Temple and Schur bounds for Cu₂Ni₂Cr as a 5-site fragment of the square lattice

Sites 1, 5 are Cu²⁺ (s = 1/2); site 2 is Cr³⁺ (s = 3/2); sites 3, 4 are Ni²⁺ (s = 1). H = Σ J Sᵢ·Sⱼ over 5 bonds (model values, cm⁻¹):
J = 40 on 1–4, 4–5
J = 10 on 1–2
J = −9 on 2–5
J = −3 on 2–3
Bound E(S), the lowest energy of total spin S, and find the ground state's spin.

Bounds are rounded outwards (lower ones down, upper ones up), and the squared elements w and the terms of Schur's sum are rounded up. Errors and differences come from the printed numbers.

With S(…) summing spins, H is H₀ = 40 S(1,5)·S₄ − 3 S₂·S₃ plus V = 10 S₁·S₂ − 9 S₂·S₅. If S(1,5), S(1,4,5) and S(2,3) have spins a, b and c, H₀ has Kambe's levels ε = −20 a(a+1) + 20 b(b+1) − 1.5 c(c+1) − 31.375. Piece by piece,
  10 S₁·S₂ ≥ −10×(1/2)×(3/2 + 1) = −12.5
  −9 S₂·S₅ ≥ −9×(3/2)×(1/2) = −6.75
So V ≥ −12.5 − 6.75 = −19.25.

By Weyl, a sector's nth level is at least its nth ε − 19.25; ρ is this bound for n = 2. Its first Kambe state has ⟨H⟩ = η ≥ E, where each bond of V adds J × projection factors × the dot product of the groups it joins. V's squared elements w to other states follow from 6j symbols, and only nonzero ones are listed. Temple gives E ≥ η − Σw/(ρ − η) if η < ρ. The Schur complement gives E ≥ L if L < ρ and Σ w/(ε − 19.25 − L) ≤ η − L.

S = 5/2, 8 multiplets: (a, b, c) = (1, 0, 5/2) at ε = −84.5, (1, 1, 5/2) at −44.5, (1, 1, 3/2) at −37, (0, 1, 5/2) at −4.5, …
  η = −84.5 + 0 + 0 = −84.5, and ρ = −63.75.
  To (1, 1, 5/2) at −44.5: w = (10 − 9)²×21/40 = 0.525
  To (1, 1, 3/2) at −37: w = (10 − 9)²×1/10 = 0.1
  To (0, 1, 5/2) at −4.5: w = (10 + 9)²×21/80 < 94.763
  To (0, 1, 3/2) at 3: w = (10 + 9)²×1/20 = 18.05
  Temple: E ≥ −84.5 − 113.438/20.75 ≥ −89.97.
  Schur: L = −86.3 works, as 0.525/22.55 + 0.1/30.05 + 94.763/62.55 + 18.05/70.05 ≤ 0.0233 + 0.0034 + 1.515 + 0.2577 = 1.7994 ≤ 1.8.

S = 3/2, 10 multiplets: (a, b, c) = (1, 0, 3/2) at ε = −77, (1, 1, 5/2) at −44.5, (1, 1, 3/2) at −37, (1, 1, 1/2) at −32.5, …
  η = −77 + 0 + 0 = −77, and ρ = −63.75.
  To (1, 1, 5/2) at −44.5: w = (10 − 9)²×3/20 = 0.15
  To (1, 1, 3/2) at −37: w = (10 − 9)²×121/360 < 0.3362
  To (1, 1, 1/2) at −32.5: w = (10 − 9)²×5/36 < 0.1389
  To (0, 1, 5/2) at −4.5: w = (10 + 9)²×3/40 = 27.075
  To (0, 1, 3/2) at 3: w = (10 + 9)²×121/720 < 60.67
  To (0, 1, 1/2) at 7.5: w = (10 + 9)²×5/72 < 25.07
  Temple: E ≥ −77 − 113.4401/13.25 ≥ −85.57.
  Schur: L = −78.87 works, as 0.15/15.12 + 0.3362/22.62 + 0.1389/27.12 + 27.075/55.12 + 60.67/62.62 + 25.07/67.12 ≤ 0.01 + 0.015 + 0.006 + 0.492 + 0.969 + 0.374 = 1.866 ≤ 1.87.

S = 1/2, 7 multiplets: (a, b, c) = (1, 0, 1/2) at ε = −72.5, (1, 1, 3/2) at −37, (1, 1, 1/2) at −32.5, (0, 1, 3/2) at 3, …
  η = −72.5 + 0 + 0 = −72.5, and ρ = −56.25.
  To (1, 1, 3/2) at −37: w = (10 − 9)²×5/18 < 0.2778
  To (1, 1, 1/2) at −32.5: w = (10 − 9)²×25/72 < 0.3473
  To (0, 1, 3/2) at 3: w = (10 + 9)²×5/36 < 50.14
  To (0, 1, 1/2) at 7.5: w = (10 + 9)²×25/144 < 62.68
  Temple: E ≥ −72.5 − 113.4451/16.25 ≥ −79.49.
  Schur: L = −74.4 works, as 0.2778/18.15 + 0.3473/22.65 + 50.14/58.15 + 62.68/62.65 ≤ 0.016 + 0.016 + 0.863 + 1.001 = 1.896 ≤ 1.9.

Diagonalization certifies −85.95700 ≤ E(5/2) ≤ −85.95699. Errors from that upper end, relative to η − E ≈ −84.5 + 85.95699 = 1.45699, with Schur and Ritz keeping the lowest Kambe states exactly:
  Weyl: ≥ −103.75 (1221%)
  Temple: ≥ −89.97 (275%)
  1 state: ≥ −86.3 (24%), ≤ −84.5 (100%)
  2 states: ≥ −86.35 (27%), ≤ −84.51 (99.3%)
  3 states: ≥ −86.36 (28%), ≤ −84.51 (99.3%)
  5 states: ≥ −85.9615 (0.31%), ≤ −85.932 (1.7%)
  7 states: ≥ −85.95724 (0.017%), ≤ −85.9556 (0.095%)
Schur's bound holds at every size, but need not rise with it.

For other spins Weyl gives E(7/2) ≥ −63.75 from (1, 1, 5/2), E(9/2) ≥ 16.25 from (1, 2, 5/2). So S = 5/2 is lowest, by between −78.87 + 85.95699 = 7.08699 and −77 + 85.957 = 8.957 cm⁻¹.